Closing an energy window from both sides: 7 electrons in 6 orbitals of CuOH⁺

CuOH⁺. We keep 7 electrons in 6 localized ROHF/def2-SVP orbitals of the doublet, and freeze the other 30. Filled in the mean field: 1 = sp(O), 2 = d(Cu), 3 = d′(Cu). Half filled: 4 = p(O). Empty: 5 = outer σ(Cu–O), 6 = outer d(Cu). Outer orbitals lie beyond the valence shells.

H = Σ h_pq E_pq + ½ Σ (pq|rs)(E_pq E_rs − δ_qr E_ps), where E_pq = a_p†a_q + b_p†b_q, and a and b annihilate up and down electrons. Our bounds are for this finite model, defined by these rounded integrals, with h_pq = h_qp, (pq|rs) = (qp|rs) = (rs|pq) and all others zero. Repulsion integrals under 12 were replaced by their mean field. All energies are in millihartree.
h11 = −4239, h22 = −4588, h33 = −4602, h44 = −3589, h55 = −2309, h66 = −2252, h12 = 96, h13 = 68, h14 = −162, h15 = 265, h16 = 22, h24 = −204, h25 = 221, h26 = −162, h34 = 29, h36 = 659, h45 = −74, h46 = 33, h56 = 6
(11|11) = 863, (11|22) = 388, (11|33) = 354, (11|44) = 697, (11|55) = 579, (11|66) = 343, (22|22) = 932, (22|33) = 890, (22|44) = 389, (22|55) = 381, (22|66) = 575, (33|33) = 1022, (33|44) = 348, (33|55) = 367, (33|66) = 626, (44|44) = 737, (44|55) = 499, (44|66) = 325, (55|55) = 461, (55|66) = 340, (66|66) = 493
(12|12) = 12, (14|14) = 101, (15|15) = 105, (23|23) = 40, (24|24) = 71, (25|25) = 17, (26|26) = 19, (36|36) = 124, (45|45) = 35, (46|46) = 13, (56|56) = 21
(11|12) = −18, (11|13) = −18, (11|15) = −165, (11|16) = −16, (11|24) = −91, (11|34) = −12, (11|45) = 27, (11|46) = −53, (11|56) = −39, (22|14) = 50, (22|24) = 149, (22|25) = −76, (22|26) = 53, (22|36) = −202, (22|46) = 17, (33|14) = 45, (33|15) = 13, (33|24) = 151, (33|25) = −72, (33|26) = 52, (33|36) = −246, (33|46) = 20, (44|12) = −12, (44|14) = −28, (44|15) = −147, (44|24) = −95, (44|26) = 13, (44|36) = −23, (44|45) = 34, (44|46) = −52, (44|56) = −29, (55|14) = −14, (55|15) = −73, (55|16) = −12, (55|24) = −33, (55|36) = −18, (55|45) = 23, (55|46) = −30, (55|56) = −34, (66|14) = 31, (66|24) = 68, (66|25) = −30, (66|26) = 19, (66|36) = −83
(12|14) = −29, (14|16) = −12, (14|45) = −43, (14|46) = 12, (14|56) = 17, (15|24) = 39, (15|45) = −14, (15|46) = 24, (23|26) = −12, (24|25) = −19, (24|26) = 13, (24|36) = −51, (24|46) = 17, (25|36) = 31, (26|36) = −26

We want a narrow window on the energy E of the lowest doublet. Is the lower bound or the trial state more at fault? The variational 2-RDM (two-electron reduced density matrix) lower bound, or bootstrap, is a semidefinite program. Its unknowns are the one- and two-body moments (expectation values), and it minimizes ⟨H⟩ under conditions that the true state meets. The moments that it finds, the minimizer, need not be those of any state. They can be taken real, and averaged over spin rotations. For an open shell, averaging over rotations makes the program smaller but the bound weaker. We start with the sum rules ⟨N⟩ = 7, ⟨E_pq N⟩ = 7⟨E_pq⟩ and ⟨S²⟩ = ¾, and with ⟨O†O⟩ ≥ 0 for every O that removes two electrons (the P condition), adds two (Q) or moves one (G). At each step we try further conditions, going on to larger ones, up to a limit, if none gains much. We shortlist them by their results, and from that list keep the cheapest that gains at least nine tenths as much as the best. We then try some larger trial states, and take the smallest that would gain more than that condition did. As if full CI were out of reach, we allow at most 178 coefficients.

For orbital 1, say, α1 = a1†a1, β1 = b1†b1, α1′ = 1 − α1, n1 = E11, m1 = 2 − n1, q1 = n1 − 1, S1 is its spin, and z1, s1 and d1 project on zero, single and double occupation. A configuration lists the number of electrons in each orbital. The upper bound comes from a cheap configuration-interaction (CI) trial state, here CI in the configurations 222100, 220102, 022120, 211201 and 122110, at −18523.208. Its main configurations, with their weights rounded down, are 222100 99.4%, 220102 0.17%, 122110 0.12%, 211201 0.11%, 022120 0.11%. We start from the minimizer's likeliest configuration, and add others, now and later, in order of their gains in perturbation theory. Numbers are computed in floating point unless they are called proved. Proved bounds are rounded outwards. Unproved energies and gains can be off by 1 in their last digit, as we round them so that they add up. Working uses the printed numbers, an expectation value given without working uses the unrounded moments, and a 0 may be a small number rounded.

Step 1. P, Q and G give −18533.963, which leaves a gap of 10.755. We show a few of the moments, rounded, in units of 10⁻⁴. We mostly pick ones that differ a lot from the trial state's, or that a test below depends on.
moment | meaning | trial state | minimizer
q4 | excess electrons in p(O) | 12 | 128
s4 | p(O) singly occupied | 9988 | 9870
m1n5 | holes in sp(O) times electrons in outer σ(Cu–O) | 59 | 121
m1q4 | holes in sp(O) times excess electrons in p(O) | 0 | 26
m2n6 | holes in d(Cu) times electrons in outer d(Cu) | 12 | 59
m3n6 | holes in d′(Cu) times electrons in outer d(Cu) | 84 | 132
E51E42 | electrons from sp(O) to outer σ(Cu–O) and from d(Cu) to p(O) | 0 | −563
Against the trial state, the minimizer changes the terms of H that move no electrons by +14.84. Among the others, it saves most on moving two electrons from sp(O) and d(Cu) to p(O) and outer σ(Cu–O) (−4.39), then two electrons from d(Cu) and d′(Cu) to outer σ(Cu–O) and outer d(Cu) (−3.65), then an electron from sp(O) to outer σ(Cu–O) (−2.97).

Erdahl's T1 condition is ⟨O†O + OO†⟩ ≥ 0 for any sum O of products of three annihilators. The three-body terms cancel. T2 is like T1, but for products of a creator followed by two annihilators. The negative eigenvalues of the whole T1 matrix, over spin orbitals, add up to −485 in those units, with most weight on products of the orbitals 145 (17%), 135 (11%), 136 (9%) and 346 (9%). Those of T2 add up to −1769, led by 5†45 (5%), 6†15 (5%), 5†15 (4%) and 1†14 (4%).

To find the numbered tests, we scan thousands of simple inequalities at the minimizer, and pick a few that it breaks, favouring short ones with a large estimated gain.

(1) X = m2 + m3 − n6, or 4 less the electrons in d(Cu), d′(Cu) and outer d(Cu), takes integer values, so X² ≥ X.
⟨X⟩ = ⟨m2 + m3 − n6⟩ = 118 + 101 − 85 = 134
⟨X²⟩ = ⟨m2 + m3 + n6 + 2 z2 + 2 z3 + 2 d6 + 2 m2m3 − 2 m2n6 − 2 m3n6⟩ = 118 + 101 + 85 + 2(7) + 2(23) + 2(30) + 2(34) − 2(59) − 2(132) = 110
⟨½X(X − 1)⟩ = ½(110) − ½(134) = −12, which is impossible. The trial state gives 0.

(2) X = α4 + α5 − α1′ takes integer values, so X(X − 1) ≥ 0.
⟨½X(X − 1)⟩ = ⟨α1′ − α1′α4 − α1′α5 + α4α5⟩ = 35 − 28 − 33 + 17 = −9, which is impossible. The trial state gives 0.

T2′ extends T2 by letting each of its two squares add its own single annihilators, on any of the same orbitals, to O. Braces limit O to some orbitals. Three sets in braces give the orbitals for each of O's three factors. We can ask that a few orbitals have a positive reduced density matrix, with only the electron numbers and spins that the other orbitals can complete. Its higher moments are new unknowns, shared with any other condition on those orbitals.
A condition's cost is its number of Lagrange multipliers: one for an equation or inequality, and r(r + 1)/2 for each spin block with r rows, which makes 2034 for P, Q and G. Its least eigenvalue is that of its matrix at the current minimizer, in the moments' units, with a row for each distinct product of operators. Its gain is the rise in the bound when we add it and solve again. A density matrix has a row for each allowed state. Higher moments are chosen to make the least eigenvalue as large as possible, even where kept conditions share them.
To search for good orbitals for a type of condition, we estimate the gains of many choices, solve with up to three of the most promising, and list the best. Other candidates may just take the orbitals of a numbered test. In all we solve with 8 conditions, and list 5.
condition | cost | least eigenvalue | gain
(1) for every choice of orbitals | 20 | – | 0.206
T2′ on {4,5} | 81 | −3.5 | 0.022
density matrix of {1,4,5} | 104 | −1.4 | 1.694
density matrix of {2,3,6} | 104 | −0.51 | 0.427
T1 on {4,5}{1,2,4}{1,3,4,5} | 423 | −15 | 1.378
We keep the density matrix of {1,4,5}, and the gap falls to 9.061.

We can also lower the upper bound. The trial state has 7 coefficients, one for each spin-adapted configuration, and we try some with more.
trial state | coefficients | fall in energy
the same CI with 112210 and 211111 added | 14 | 2.806
CI with at most one singly occupied orbital | 60 | −3.626
CISD (up to two electrons moved from 222100) | 87 | 5.742
CISDT (up to three electrons moved from 222100) | 172 | 6.065
We move to the same CI with 112210 and 211111 added, at −18526.014, and the gap falls to 6.255.

Step 2.
moment | meaning | trial state | minimizer
d6 | outer d(Cu) doubly occupied | 17 | 29
q4 | excess electrons in p(O) | 21 | 132
s4 | p(O) singly occupied | 9979 | 9862
S3·S6 | spin correlation of d′(Cu) and outer d(Cu) | −12 | −23
E63 | an electron from d′(Cu) to outer d(Cu) | 0 | 48

The negative eigenvalues of T1 add up to −346, led by 136 (13%), 346 (11%), 145 (9%) and 135 (9%). Those of T2 add up to −1270, led by 5†36 (5%), 6†46 (4%), 6†36 (4%) and 5†16 (4%).

(3) The spin of d′(Cu) can couple to outer d(Cu) only while that holds one electron, and S3·S6 is −¾ in a singlet and ¼ in a triplet. So S3·S6 ≥ −¾ s6.
⟨¾ s6 + S3·S6⟩ = ¾(23) + (−23) = −5.75, which is impossible. The trial state gives 0.

(4) W = 2 S3·S6 + S4·S6 vanishes unless outer d(Cu) has an unpaired electron. If only orbital 3 has one too, W ≥ −3/2, and if only 4 has, W ≥ −¾. If both have, W is ¾ in the quartet and −¾ ± ½√3 in the doublets. So, rounding down, W ≥ −(13/8) s6.
⟨(13/8) s6 + 2 S3·S6 + S4·S6⟩ = (13/8)(23) + 2(−23) + (−6) ≈ −14.6, which is impossible. The trial state gives 2.

We solve with 11 conditions, and list 7.
condition | cost | least eigenvalue | gain
density matrix of {3,6} | 15 | −0.90 | 0.077
(3) for every choice of orbitals | 30 | – | 0.077
density matrix of {3,4,6} | 104 | −0.81 | 0.371
(4) for every choice of orbitals | 120 | – | 0.093
T1 on {4,5}{1,2,4}{1,3,4,5} | 423 | −8.1 | 0.183
T2′ on {3,4,6} | 606 | −7.1 | 0.264
T1 on {4,6}{1,3,4}{1,2,4,5} | 735 | −18 | 1.036
We keep T1 on {4,6}{1,3,4}{1,2,4,5}, and the gap falls to 5.219.

trial state | coefficients | fall in energy
CI with a fixed number of electrons in each group of orbitals (2 in {1,5}, 3 in {2,4}, 2 in {3,6}) | 34 | −0.226
CISD (up to two electrons moved from 222100) | 87 | 2.936
multireference CISD (up to two electrons moved from 222100 or 220102) | 130 | 3.117
CISDT (up to three electrons moved from 222100) | 172 | 3.259
We move to CISD (up to two electrons moved from 222100), at −18528.950, and the gap falls to 2.283.

Step 3.
moment | meaning | trial state | minimizer
m1n6 | holes in sp(O) times electrons in outer d(Cu) | 2 | 34
m3n6 | holes in d′(Cu) times electrons in outer d(Cu) | 97 | 115
n5n6 | electrons in outer σ(Cu–O) times electrons in outer d(Cu) | 5 | 45
E63 | an electron from d′(Cu) to outer d(Cu) | 72 | 63
E52E63 | electrons from d(Cu) to outer σ(Cu–O) and from d′(Cu) to outer d(Cu) | −412 | −535
Against the trial state, the minimizer changes the terms of H that move no electrons by +3.90. Among the others, it saves most on moving two electrons from d(Cu) and d′(Cu) to outer σ(Cu–O) and outer d(Cu) (−0.76), then an electron from d′(Cu) to outer d(Cu) (−0.62), then a pair from d′(Cu) to outer d(Cu) (−0.57).

The negative eigenvalues of T1 add up to −99, led by 145 (10%), 135 (9%), 136 (8%) and 346 (7%). Those of T2 add up to −536, led by 6†15 (4%), 5†36 (4%), 4†15 (3%) and 2†15 (3%).

(5) This tests the amplitude for moving two electrons from sp(O) and outer d(Cu) to p(O) and outer σ(Cu–O) with the T2 operators u = a5†a3a6, v = a1†a3a4 and w = a5†a2a6, writing (u,v) for ⟨u†v + vu†⟩.
(u,u) = ⟨α3α5′α6 + α3′α5α6′⟩ = ⟨α6 + α3′α5 − α3′α6 − α5α6⟩ = 42 + 7 − 36 − 13 = 0
(v,v) = ⟨α1′α3α4 + α1α3′α4′⟩ = ⟨α3′ − α1′α3′ + α1′α4 − α3′α4⟩ = 40 − 5 + 22 − 28 = 29
(w,w) = ⟨α2α5′α6 + α2′α5α6′⟩ = ⟨α6 + α2′α5 − α2′α6 − α5α6⟩ = 42 + 12 − 13 − 13 = 28
(u,v) = ⟨a4†a5†a6a1⟩ = −6
(u,w) = ⟨−a3†a2α5 + a3†a2α6⟩ = −0 + 5 = 5
(v,w) = 0
For O = 5u + v − w, (O,O) = 25(0) + 29 + 28 + 10(−6) − 10(5) − 2(0) = −53, which is impossible. The trial state gives 61.

Doublet or quartet limits O to that spin. Three-positivity is ⟨O†O⟩ ≥ 0 for every O with terms of degree one and three, with the three-body moments as new unknowns.
We solve with 17 conditions, and list 9.
condition | cost | least eigenvalue | gain
(5) with any coefficients | 6 | −2.1 | 0.041
density matrix of {3,4,6} | 104 | −0.02 | 0.001
quartet T2 on {1,2,4,5} | 300 | −1.9 | 0.032
density matrices of {1,2,5}, {1,5,6} and {3,5,6} | 312 | −0.26 | 0.148
T2′ on {1,2,5} | 606 | −0.68 | 0.022
T1 on {1,2,4,5,6} | 875 | −6.6 | 0.389
three-positivity on {1,2,5} | 1094 | −0.81 | 0.035
quartet T2 on {1,2,3,4,5,6}†{1,4,5,6}{3,4,5,6} | 1830 | −3.9 | 0.199
all of T1 | 2695 | −8.2 | 0.767
The last addition has cut the gain of the density matrix of {3,4,6} from 0.371 to 0.001. We keep all of T1, and the gap falls to 1.516.

trial state | coefficients | fall in energy
the same CI with 210202, 111211 and 210112 added | 95 | 0.222
the same CI with 210202, 111211, 210112, 201211, 012220, 020122, 120112 and 011221 added | 103 | 0.296
multireference CISD (up to two electrons moved from 222100 or 212200) | 112 | 0.240
multireference CISD (up to two electrons moved from 222100, 212200 or 211201) | 154 | 0.313
The condition gained more, so the trial state stays.

Step 4.
moment | meaning | trial state | minimizer
m1m3 | holes in sp(O) times holes in d′(Cu) | 0 | 23
m1n6 | holes in sp(O) times electrons in outer d(Cu) | 2 | 27
n5n6 | electrons in outer σ(Cu–O) times electrons in outer d(Cu) | 5 | 33
E51E64 | electrons from sp(O) to outer σ(Cu–O) and from p(O) to outer d(Cu) | −138 | −266
E52E63 | electrons from d(Cu) to outer σ(Cu–O) and from d′(Cu) to outer d(Cu) | −412 | −512

The whole T1 matrix has hardly any negative part. The negative eigenvalues of T2 add up to −138, led by 4†15 (5%), 6†36 (4%), 4†26 (3%) and 2†15 (3%).

We solve with 9 conditions, and list 4.
condition | cost | least eigenvalue | gain
T2′ on {1,2,3} | 606 | 5.3 | 0.000
density matrix of {1,4,5,6} | 846 | −0.11 | 0.448
T1 on {1,2,4,5,6} | 875 | 0.05 | 0.000
three-positivity on {1,2,5} | 1094 | 0.07 | 0.000
We keep the density matrix of {1,4,5,6}, and the gap falls to 1.068.

trial state | coefficients | fall in energy
the same CI with 210202, 111211, 210112, 201211, 012220, 020122, 120112 and 011221 added | 103 | 0.296
multireference CISD (up to two electrons moved from 222100 or 212200) | 112 | 0.240
multireference CISD (up to two electrons moved from 222100, 212200 or 211201) | 154 | 0.313
CISDT (up to three electrons moved from 222100) | 172 | 0.323
The condition gained more, so the trial state stays.

Step 5.
moment | meaning | trial state | minimizer
m3 | holes in d′(Cu) | 67 | 76
m1n6 | holes in sp(O) times electrons in outer d(Cu) | 2 | 15
n5n6 | electrons in outer σ(Cu–O) times electrons in outer d(Cu) | 5 | 22
E63 | an electron from d′(Cu) to outer d(Cu) | 72 | 58
E52E63 | electrons from d(Cu) to outer σ(Cu–O) and from d′(Cu) to outer d(Cu) | −412 | −488
Against the trial state, the minimizer changes the terms of H that move no electrons by +2.32. Among the others, it saves most on moving an electron from d′(Cu) to outer d(Cu) (−0.48), then two electrons from d(Cu) and d′(Cu) to outer σ(Cu–O) and outer d(Cu) (−0.47), then two electrons from d(Cu) and d′(Cu) to p(O) and outer d(Cu) (−0.33).

The whole T1 matrix has hardly any negative part. The negative eigenvalues of T2 add up to −87, led by 4†15 (4%), 2†15 (4%), 4†26 (4%) and 2†24 (4%).

We solve with 6 conditions, and list 4.
condition | cost | least eigenvalue | gain
density matrix of {1,2,4,5} | 846 | −0.07 | 0.254
three-positivity on {1,2,3} | 1094 | 0.22 | 0.000
three-positivity on {1,2,5} | 1094 | 0.08 | 0.000
density matrices of {1,2,4,5} and {2,3,4,6} | 1692 | −0.07 | 0.289
We keep the density matrices of {1,2,4,5} and {2,3,4,6}, and the gap falls to 0.779.

trial state | coefficients | fall in energy
the same CI with 210202, 111211 and 210112 added | 95 | 0.222
multireference CISD (up to two electrons moved from 222100 or 212200) | 112 | 0.240
multireference CISD (up to two electrons moved from 222100, 212200 or 211201) | 154 | 0.313
CISDT (up to three electrons moved from 222100) | 172 | 0.323
We move to multireference CISD (up to two electrons moved from 222100, 212200 or 211201), at −18529.263, and the gap falls to 0.466.

Step 6.
moment | meaning | trial state | minimizer
m1n6 | holes in sp(O) times electrons in outer d(Cu) | 2 | 11
m3n5 | holes in d′(Cu) times electrons in outer σ(Cu–O) | 6 | 14
n5n6 | electrons in outer σ(Cu–O) times electrons in outer d(Cu) | 6 | 16
E63² | a pair from d′(Cu) to outer d(Cu) | −834 | −849
E52E63 | electrons from d(Cu) to outer σ(Cu–O) and from d′(Cu) to outer d(Cu) | −426 | −455

The whole T1 matrix has hardly any negative part. The negative eigenvalues of T2 add up to −38, led by 4†26 (7%), 2†34 (7%), 2†24 (5%) and 2†44 (5%).

We solve with 10 conditions, and list 6.
condition | cost | least eigenvalue | gain
T2′ on {1,2,3} | 606 | 4.6 | 0.000
density matrix of {1,2,4,5} | 846 | 0 | 0.000
three-positivity on {1,2,3} | 1094 | 0.21 | 0.000
quartet T2 | 4095 | −0.32 | 0.005
T2′ on {1,2,4,5,6} | 10455 | −1.1 | 0.058
all of T2′ | 30201 | −7.5 | 0.389
We keep all of T2′, and the gap falls to 0.077.

trial state | coefficients | fall in energy
the same CI with 020122, 120112 and 012121 added | 159 | 0.028
the same CI with 020122, 120112, 012121, 021220, 022021, 021121, 011122 and 002122 added | 166 | 0.037
CISDT (up to three electrons moved from 222100) | 172 | 0.010
The condition gained more, so the trial state stays.

We stop here, as the gap is under 0.3.

These six additions cost 36273. Leaving out each addition in turn would lose 0.000, 0.000, 0.000, 0.041, 0.021 and 0.389. So all of T1, for one, could now be dropped. For comparison, with the last trial state, P, Q and G would leave 1.505 with all of T1 at a cost of 2695, or 0.142 with all of T2′ at a cost of 30201.

For the member of the multiplet with Sz = S, which S₊ annihilates, instead of the average over rotations, P, Q and G alone would cost 5772 and leave an energy gap of 1.092.

For the conditions that we kept, the Lagrange multipliers write H as a constant plus terms with nonnegative expectation values (a sum-of-squares certificate, too long to print). Rounding them and the trial state, checking in exact arithmetic and rounding the result outwards proves −18529.341 ≤ E ≤ −18529.263.
Evaluating the certificate in the trial state shows where the remaining gap is, rounded so as to add up: 0.004 in Q, 0.003 in G, 0.008 in the density matrix of {1,4,5,6}, 0.008 in the density matrices of {1,2,4,5} and {2,3,4,6} and 0.054 in all of T2′. The other conditions have under 0.001 each. Full CI, which is affordable here, gives −18529.302, so 0.039 of the gap is the trial state's own error.